A one-dimensional mixture of two Bose gases and two Fermi gases with contact repulsion

Spinless particles fill an infinite line, with ħ = 1, total density 1 and pair potentials λc δ(x − x′). We bound the ground-state energy per particle, E, at λ = 0.02, 0.1, 1 and 2.

Species | Density | Mass | c with A | c with B | c with C | c with D
A (boson) | 0.3 | 1 | 6 | 6 | 0 | 3
B (boson) | 0.1 | 1.25 | 6 | 6 | 3 | 1
C (fermion) | 0.3 | 5 | 0 | 3 | – | 2
D (fermion) | 0.3 | 0.5 | 3 | 1 | 2 | –

Bounds on E and e(γ) are rounded outwards (lower ones down, upper ones up). Gaps come from the printed numbers.

A Lieb–Liniger gas of density n, inverse mass μ and coupling g has the energy density μn³e(γ)/2, with γ = g/(μn). Here e rises from γ at weak coupling to π²/3, and is enclosed from its integral equation, at the unrounded γ. The lowest state of any symmetry is bosonic, so this is a lower bound for any set of species that share μ and g. Split H into such pieces, where the μ's of those that hold a species add to at most its 1/mass, and the g's of those that hold a pair to at most its λc. The pieces' energies add to a lower bound. Like fermions never meet, so their coupling counts as ∞.

λ | Piece | n | μ | g | γ | e(γ) ≥ | Energy
0.02 | ABD | 0.7 | 0.019 | 0.02 | 1.50 | 0.8637 | 0.00281
0.02 | AB | 0.4 | 0.77 | 0.06 | 0.195 | 0.1607 | 0.00396
0.02 | AD | 0.6 | 0.029 | 0.04 | 2.30 | 1.149 | 0.00360
0.02 | BC | 0.4 | 0.011 | 0.04 | 9.09 | 2.242 | 0.00079
0.02 | CD | 0.6 | 0.015 | 0.04 | 4.44 | 1.671 | 0.00271
0.02 | C | 0.3 | 0.174 | ∞ | ∞ | 3.289 | 0.00773
0.02 | D | 0.3 | 1.937 | ∞ | ∞ | 3.289 | 0.08601
So E ≥ 0.1076. Unused coupling: AB 0.04, BC 0.02.
0.1 | ABD | 0.7 | 0.087 | 0.1 | 1.64 | 0.9188 | 0.01371
0.1 | AB | 0.4 | 0.66 | 0.29 | 1.10 | 0.6864 | 0.01450
0.1 | AD | 0.6 | 0.14 | 0.2 | 2.38 | 1.175 | 0.01777
0.1 | BC | 0.4 | 0.053 | 0.21 | 9.91 | 2.304 | 0.00391
0.1 | CD | 0.6 | 0.077 | 0.2 | 4.33 | 1.649 | 0.01371
0.1 | A | 0.3 | 0.113 | 0.01 | 0.295 | 0.2325 | 0.00035
0.1 | C | 0.3 | 0.07 | ∞ | ∞ | 3.289 | 0.00311
0.1 | D | 0.3 | 1.696 | ∞ | ∞ | 3.289 | 0.07530
So E ≥ 0.1423. Unused coupling: AB 0.21, BC 0.09.
1 | ABD | 0.7 | 0.36 | 1 | 3.97 | 1.577 | 0.0974
1 | AB | 0.4 | 0.17 | 3 | 44.1 | 3.011 | 0.0164
1 | AD | 0.6 | 0.47 | 2 | 7.09 | 2.052 | 0.1042
1 | CD | 0.6 | 0.2 | 2 | 16.7 | 2.630 | 0.0568
1 | B | 0.1 | 0.27 | 2 | 74.1 | 3.119 | 0.0004
1 | D | 0.3 | 0.97 | ∞ | ∞ | 3.289 | 0.0431
So E ≥ 0.318. Unused coupling: AB 2, BC 3.
2 | ABD | 0.7 | 0.45 | 2 | 6.35 | 1.9643 | 0.15159
2 | AD | 0.6 | 0.55 | 4 | 12.1 | 2.4412 | 0.14501
2 | CD | 0.6 | 0.2 | 4 | 33.3 | 2.9293 | 0.06327
2 | B | 0.1 | 0.35 | 10 | 286 | 3.2442 | 0.00057
2 | D | 0.3 | 0.8 | ∞ | ∞ | 3.2898 | 0.03553
So E ≥ 0.395. Unused coupling: AA 6, AB 10, BC 6.

From above, a group of species shares one Lieb–Liniger wavefunction, with μ averaged over its particles and g over its pairs. Groups that overlap are independent, and add the mean field λc n n′ for each two of their species. Separate domains divide the line; n is then the density inside one, and its energy is weighted by its share.

λ | Group | Domain (share) | n | μ | g | γ | e(γ) ≤ | Energy
0.02 | AB | 1 (1) | 0.4 | 0.95 | 0.12 | 0.316 | 0.2470 | 0.00751
0.02 | C | 1 (1) | 0.3 | 0.2 | ∞ | ∞ | 3.290 | 0.00888
0.02 | D | 1 (1) | 0.3 | 2 | ∞ | ∞ | 3.290 | 0.08883
Mean field adds 0.01140, so E ≤ 0.1167.
0.1 | AB | 1 (1) | 0.4 | 0.95 | 0.6 | 1.58 | 0.8942 | 0.02718
0.1 | C | 1 (1) | 0.3 | 0.2 | ∞ | ∞ | 3.290 | 0.00888
0.1 | D | 1 (1) | 0.3 | 2 | ∞ | ∞ | 3.290 | 0.08883
Mean field adds 0.05700, so E ≤ 0.1819.
1 | A | 1 (0.41) | 30/41 | 1 | 6 | 8.20 | 2.166 | 0.1740
1 | C | 1 (0.41) | 30/41 | 0.2 | ∞ | ∞ | 3.290 | 0.0528
1 | B | 2 (0.59) | 10/59 | 0.8 | 6 | 44.3 | 3.013 | 0.0035
1 | D | 2 (0.59) | 30/59 | 2 | ∞ | ∞ | 3.290 | 0.2552
Mean field adds 0.0508, so E ≤ 0.537.
2 | A | 1 (0.42) | 5/7 | 1 | 12 | 16.8 | 2.636 | 0.2017
2 | C | 1 (0.42) | 5/7 | 0.2 | ∞ | ∞ | 3.290 | 0.0504
2 | B | 2 (0.58) | 5/29 | 0.8 | 12 | 87.0 | 3.144 | 0.0037
2 | D | 2 (0.58) | 15/29 | 2 | ∞ | ∞ | 3.290 | 0.2641
Mean field adds 0.1034, so E ≤ 0.624.

Method | λ = 0.02 | λ = 0.1 | λ = 1 | λ = 2
E ≥, pieces of one species (0.03 s per λ) | 0.1021 | 0.1127 | 0.135 | 0.139
E ≥, pieces of up to two species (0.07 s) | 0.1069 | 0.1393 | 0.296 | 0.363
E ≥, pieces of up to three species (0.1 s) | 0.1076 | 0.1423 | 0.318 | 0.395
E ≥, pieces of up to four species (0.1 s) | 0.1076 | 0.1423 | 0.318 | 0.395
E ≤, all independent | 0.1172 | 0.1878 | 0.886 | 1.640
E ≤, one group | 1.7108 | 1.7108 | 1.711 | 1.711
E ≤, all apart | 0.4328 | 0.6233 | 1.120 | 1.237
E ≤, best grouping | 0.1167 | 0.1819 | 0.537 | 0.624
best gap/upper bound | 7.8% | 22% | 41% | 37%